Local energies of the spin-(1, ½) Ising bond-alternating chain with a field along x

Each cell n ∈ ℤ has spins aₙ and bₙ of lengths 1 and ½ (ħ = 1), and

H = Σₙ [aᶻₙbᶻₙ + 2 bᶻₙaᶻₙ₊₁ − aˣₙ − bˣₙ].

Bound the ground-state energy per cell, e, by Barta's inequality with Jastrow functions.

Bounds are rounded outwards (lower ones down, upper ones and ⟨H⟩ up), but a fraction's decimal after ≈ is rounded to the nearest. Gaps come from the printed bounds.

No off-diagonal element in the z basis is positive. The ground state is then nonnegative, so for any ψ > 0, e is an average of the local energy Hψ/ψ per cell over configurations, and at least its minimum. For spins of length s and z component m, put ψ = φ Π √binomial(2s, s + m). A step from m to m ± 1 then contributes s ∓ m in place of a square root. A pattern lists the sites in the order a₁, b₁, a₂, … and repeats. In patterns, +, 0 and − are m = 1, 0 and −1.

For φ = 1 the local energy is 0 on +↑, −3 on +↓, −1.5 on 0↑, −0.75 on +↑0↑, −2 on +↑−↓ and −2.25 on +↓0↓, and a search of all patterns finds nothing lower than −3.

For φ = Πₙ u^((aᶻₙ)²), lowering aᶻₙ multiplies φ by u^(−2aᶻₙ + 1); lowering bᶻₙ, by 1 (with the values before the move).

pattern | local energy | at u = 2
+↑ | 1 − u⁻¹ | 0.5000
+↓ | −2 − u⁻¹ | −2.5000
0↑ | −0.5 − u | −2.5000
+↑+↓ | −0.5 − u⁻¹ | −1.0000
+↓0↓ | −1.25 − 0.5(u⁻¹ + u) | −2.5000

Each piece of the local energy depends on at most two consecutive spins, so a configuration is a path through overlapping words, and the lowest is a cycle. The table shows a few, including the lowest from a search of them all, the pattern +↓, so e ≥ −2.5.

For φ = Πₙ u^((aᶻₙ)²) v^(2 aᶻₙbᶻₙ) w^(2 bᶻₙaᶻₙ₊₁), lowering aᶻₙ multiplies φ by u^(−2aᶻₙ + 1) v^(−2bᶻₙ) w^(−2bᶻₙ₋₁); lowering bᶻₙ, by v^(−2aᶻₙ) w^(−2aᶻₙ₊₁).

pattern | local energy | at u = 5/4, v = 5/7, w = 5/7
+↑ | 1.5 − u⁻¹v⁻¹w⁻¹ − 0.5v⁻²w⁻² | −1.9888
+↓ | −1.5 − u⁻¹vw − 0.5v²w² | −2.0383
0↑ | −0.5 − 0.5(uv⁻¹w⁻¹ + uvw) | −2.0439
+↑+↓ | −0.5(u⁻¹v⁻¹w + u⁻¹vw⁻¹) − 0.25(v⁻²w⁻² + v²w²) | −1.8255
+↑0↑−↓0↓ | −0.25 − 0.5u⁻¹v⁻¹w − 0.25(v⁻² + w² + uv⁻¹w⁻¹ + uvw) | −2.0395

With words of three spins, the search finds no cycle below the pattern 0↑, so e ≥ −2003/980 ≈ −2.0439.

A matrix-product state of bond dimension 16 gives e ≤ −1.915. Each row below optimizes one factor for every product of z components of its type and of even degree. Distances count places in the order above. The factors printed above were simplified, so a row of the same type can do better. A gap is the distance to −1.915 as a fraction of |e| ≈ 1.915.

products | factors | e ≥ | gap | some lowest patterns | ⟨H⟩ in ψ | time
one site | 1 | −2.5 | 31% | +↓, 0↓, −↑ | −1.29999 | 0.01 s
pairs, distance ≤ 1 | 3 | −2.038 | 6.4% | +↓, 0↓, −↑ | −1.823 | 0.01 s
pairs, distance ≤ 2 | 5 | −1.98301 | 3.6% | +↓, −↑, +↑0↓ | −1.856 | 0.02 s
pairs, distance ≤ 3 | 7 | −1.978 | 3.3% | +↓, −↑, +↑−↓ | −1.865 | 0.07 s
pairs, distance ≤ 4 | 9 | −1.972 | 3.0% | +↓, −↑, 0↑−↑ | −1.869 | 0.1 s
pairs, distance ≤ 5 | 11 | −1.971 | 2.9% | +↓, −↑, +↑+↓+↓ | not computed | 0.7 s
degree ≤ 4, distance ≤ 2 | 9 | −1.955 | 2.1% | +↓, 0↑, −↑ | −1.877 | 0.05 s
degree ≤ 4, distance ≤ 3 | 19 | −1.941 | 1.4% | +↑, +↓, 0↑ | −1.889 | 0.4 s

So local energies and that state give −1.941 ≤ e ≤ −1.915. The lower bound comes from the optimized factors of the row “degree ≤ 4, distance ≤ 3”, by a separate certificate that is not printed. For comparison, locally translation-invariant density matrices on five spins give e ≥ −1.927 (0.2 s), a gap of 0.012, which is 2.2 times narrower than the 0.026 of local energies. Altogether, with those density matrices, −1.927 ≤ e ≤ −1.915.